Stability against breakup of charges (−2, +3, +3, −2) of masses (10, 2, 1, 1)

Four point charges move in continuous three-dimensional space, with H = Σ pᵢ²/2mᵢ + Σᵢ<ⱼ qᵢqⱼ/rᵢⱼ and ħ = 1. Particles 1 to 4 have charges −2, +3, +3, −2 and masses 10, 2, 1, 1. E is the bottom of the spectrum, at zero total momentum. Labels such as 12 name groups of particles. Is there a bound state, and by how much?

All bounds are rounded outwards (lower ones down, upper ones up). Percentages come from the printed numbers and, except the first trial function's, are rounded down.

By the HVZ theorem the continuum starts at the lowest breakup into two fragments. A trial energy proves binding only against lower bounds on those. A fragment with no attraction counts as 0, and a pair with attraction −g/r and ν = 1/mᵢ + 1/mⱼ has −g²/(2ν). Triples are bounded below by a verified local energy (Barta) or by their pairs. Upper bounds come from Gaussians or from their own breakups. Rounded outwards:
12: g = 6, ν = 0.6, energy −30
13: g = 6, ν = 1.1, energy [−16.364, −16.363]
24: g = 6, ν = 1.5, energy −12
34: g = 6, ν = 2, energy −9
123: [−30.049, −30.000], not shown to be below its pair 12
124: [−32.008, −31.929], at least 6.4% below its pair 12
134: [−18.323, −18.264], at least 11% below its pair 13
234: [−12.025, −12.000], not shown to be below its pair 24

The breakups are:
fragments | their charges | energy
12 + 34 | +1, +1 | −39
124 + 3 | −1, +3 | [−32.008, −31.929]
123 + 4 | +4, −2 | [−30.049, −30.000]
13 + 24 | +1, +1 | [−28.364, −28.363]
134 + 2 | −1, +3 | [−18.323, −18.264]
234 + 1 | +4, −2 | [−12.025, −12.000]
14 + 23 | −4, +6 | 0
The lowest is 12 + 34.

A first trial function is exp(−Σ aᵢⱼrᵢⱼ²), with a₁₂ = 28, a₁₃ = 0.057, a₂₄ = 0.031, a₃₄ = 2.5 and the rest zero. Its kinetic energy is (3/2)Σaν ≈ (3/2)(28 × 0.6 + 0.057 × 1.1 + 0.031 × 1.5 + 2.5 × 2) ≈ 32.9. Each ⟨1/r⟩ is √(8/(πΩ)), where Ω is the pair's resistance in a network of conductances aᵢⱼ: Ω₁₂ = 0.03569, Ω₁₃ = 11.42, Ω₁₄ = 11.53, Ω₂₃ = 11.43, Ω₂₄ = 11.54, Ω₃₄ = 0.3968. The potential energy is −6 × 8.447 − 6 × 0.4722 + 4 × 0.4700 + 9 × 0.4720 − 6 × 0.4698 − 6 × 2.533 ≈ −65.4. The total, about −32.5, is 17% short of −39.000.

Sums of such Gaussians, with every aᵢⱼ locally optimized as a random search adds terms, under a growing cap on their widths, give in ball arithmetic the upper bounds U. Margins are relative, and rounded down.
Gaussians | U | margin below −39.000 | seconds
1 | −32.8 | −15.9% | 0.07
3 | −37.5 | −3.85% | 0.2
8 | −38.7 | −0.770% | 0.7
20 | −38.885 | −0.295% | 1.5
60 | −38.935 | −0.167% | 3.4
200 | −38.979 | −0.0539% | 13

The best U stays 0.021 above the fragments' upper bound, with ⟨r₂₄⟩ = 55 in the last trial state. So no binding is found, though these bounds don't exclude it. A separate splitting of H into triples gives E ≥ −40.15, so the binding energy is at most 1.15.